Contact forces on a line: energy bounds for AAAABC with masses 4 : 2 : 1

Particles on a continuous line, at zero total momentum, have H = Σpᵢ²/2mᵢ − Σgᵢⱼ δ(xᵢ − xⱼ), with ħ = 1, masses m_A = 4, m_B = 2 and m_C = 1, and couplings g_AA = 0, g_AB = 4, g_AC = 1 and g_BC = 2. Like particles are bosons. Bound the bottom E of the spectrum of AAAABC, and test its stability.

Bounds given as decimals are rounded outwards (lower ones down, upper ones up), and decimal values of ε down. Percentages come from the printed numbers.

Pairs. If the kinetic energy is shared out as Σaᵢⱼpᵢⱼ², with pᵢⱼ conjugate to xᵢ − xⱼ, each attractive pair contributes at least −g²/4a. With μ the reduced mass, the naive a = 1/(10μ) drops the pairs' overall motion, and Hall and Post's a = (mᵢ + mⱼ)/(2μΣm) does not. Their optimized version also mixes spectators' momenta into each pᵢⱼ (particles are numbered alphabetically). Percentages are gaps to the best upper bound, relative to its size.
The attractive pairs AB, AC and BC get a = (3/40, 1/8, 3/20) and E ≥ 4 × (−160/3) + 4 × (−2) − 20/3 = −228 (270%), or a = (9/76, 25/152, 9/76) and E ≥ 4 × (−304/9) + 4 × (−38/25) − 76/9 ≥ −149.64 (143%). With p₁₅ = (p₁ − p₅)/2 − (25/154)(p₂ + p₃ + p₄) − (13/154)p₆, p₁₆ = (p₁ − p₆)/2 + (143/490)(p₂ + p₃ + p₄) + (31/98)p₅ and p₅₆ = (p₅ − p₆)/2 + (21/58)(p₁ + p₂ + p₃ + p₄), the shares can be a = (0.27281, 0.12166, 0.23721), rounded down, and E ≥ −71.09 (15%).

Orderings. Cut space into the orderings of the particles, and split each contact's g into shares y and y′ for the two orderings that meet there. In one ordering, give the particles numbers u that step up by y from left to right. Completing the squares |∂ᵢΨ + 2mᵢuᵢΨ|², with Σmu shifted to 0, absorbs those shares and leaves the energy ε = −2[Σmu² − (Σmu)²/Σm], so E ≥ min ε. One choice is y = g/2. Another is Barta's, 2mᵢuᵢ = −∂ᵢ ln ψ for ψ = exp(−Σκᵢⱼ|xᵢ − xⱼ|) with κ = μg, and then ε is ψ's local energy. Mirror images are counted together.
Here κ = 0 (AA), 16/3 (AB), 4/5 (AC) and 4/3 (BC).
ordering | ε for y = g/2 | 2mu from ψ | its ε
AAAABC | −548/19 | −92/15, −92/15, −92/15, −92/15, 20, 68/15 | −129.09
AAAACB | −156/19 | −92/15, −92/15, −92/15, −92/15, 28/15, 68/3 | −149.00
AAABAC | −2305/19 | −92/15, −92/15, −92/15, 28/3, 68/15, 68/15 | −48.73
AAABCA | −1626/19 | −92/15, −92/15, −92/15, 28/3, 44/15, 92/15 | −404/9
AAACAB | −625/19 | −92/15, −92/15, −92/15, 4/15, −68/15, 68/3 | −6532/45
AAACBA | −1430/19 | −92/15, −92/15, −92/15, 4/15, 12, 92/15 | −2468/45
AABAAC | −2657/19 | −92/15, −92/15, −4/3, 68/15, 68/15, 68/15 | −25.27
AABACA | −3345/19 | −92/15, −92/15, −4/3, 68/15, 44/15, 92/15 | −964/45
AABCAA | −1920/19 | −92/15, −92/15, −4/3, 4/3, 92/15, 92/15 | −20.15
AACAAB | −577/19 | −92/15, −92/15, −4/3, −68/15, −68/15, 68/3 | −143.88
AACABA | −2785/19 | −92/15, −92/15, −4/3, −68/15, 12, 92/15 | −53.57
ABAAAC | −1985/19 | −92/15, −12, 68/15, 68/15, 68/15, 68/15 | −58.69
ABAACA | −2417/19 | −92/15, −12, 68/15, 68/15, 44/15, 92/15 | −2468/45
ACAAAB | −465/19 | −92/15, −44/15, −68/15, −68/15, −68/15, 68/3 | −6532/45
BAAAAC | −289/19 | −68/3, 68/15, 68/15, 68/15, 68/15, 68/15 | −149.00
Halving is limited by AABACA, where u = (0, 0, 2, 4, 9/2, 5) and E ≥ −2[769/4 − (89/2)²/19] = −3345/19 (186%). Barta's choice is limited by AAAACB, and gives E ≥ −149.00 (142%).

Best shares. Maximizing min ε, with y + y′ ≥ g at each contact, is a convex problem, whose solution is rounded here. The last column compares its multipliers with the orderings' probabilities in the best one-term trial state, each rounded so that they add up to 1.
ordering | y | ε | probability
AAAABC | 0, 0, 0, 4.03, −1.36 | −67.11 | 0.116 / 0.084
AAAACB | 0, 0, 0, 0.97, 3.36 | −67.12 | 0.032 / 0.023
AAABAC | 0, 0, 2.59, −0.03, 1.03 | −67.00 | 0.118 / 0.130
AAABCA | 0, 0, 3.02, −0.35, −0.03 | −67.41 | 0.047 / 0.061
AAACAB | 0, 0, 0.56, 0.03, 3.84 | −67.31 | 0.035 / 0.024
AAACBA | 0, 0, 0.42, 2.35, 0.16 | −66.83 | 0.033 / 0.042
AABAAC | 0, 1.19, 1.41, 0, 1.3 | −67.06 | 0.120 / 0.144
AABACA | 0, 1.46, 0.98, 0.84, −0.3 | −66.90 | 0.049 / 0.068
AABCAA | 0, 1.67, 1, 0.16, 0 | −67.16 | 0.036 / 0.052
AACAAB | 0, 0.18, 0.44, 0, 3.91 | −67.08 | 0.039 / 0.027
AACABA | 0, 0.04, 0.58, 2.33, 0.09 | −67.24 | 0.038 / 0.046
ABAAAC | −0.18, 2.81, 0, 0, 1.32 | −67.29 | 0.120 / 0.129
ABAACA | −0.02, 2.54, 0, 0.96, −0.32 | −67.47 | 0.050 / 0.061
ACAAAB | −0.18, 0.82, 0, 0, 4.02 | −66.98 | 0.051 / 0.035
BAAAAC | 4.18, 0, 0, 0, 1.18 | −67.25 | 0.116 / 0.074
So E ≥ −67.47, and with six decimals in y, E ≥ −67.15 (8.9%, 0.1 s).

Upper bounds. The state exp(−Σ c × gap between neighbours) is continuous if each rate c depends only on the two groups that the gap separates, and an ordering then has weight Π1/c, as does its mirror image.
Barta's ψ has c = 92/15 (A|AAABC), 68/3 (B|AAAAC), 68/15 (C|AAAAB), 184/15 (AA|AABC), 272/15 (AB|AAAC), 136/15 (AC|AAAB), 368/15 (BC|AAAA), 92/5 (AAA|ABC) and 68/5 (AAB|AAC), and the weighted mean of its unrounded ε gives E ≤ −53.13. Rates (9.8, 17, 4.6, 17, 19, 13, 20, 20, 18) give −60.39, and a sum of six such terms gives −61.64 (11 s).

Result. The same method bounds the fragments, whose energies are the break-up thresholds. For the whole cluster, −67.15 ≤ E ≤ −61.64. The thresholds obey E(AAAAB) ≥ −56.89, E(AAABC) ≥ −47.65, E(AAAB) + E(AC) ≥ −40.44 and E(AABC) + E(AA) ≥ −29.71, and the rest are no lower than the last, so AAAABC is stable by at least 4.7.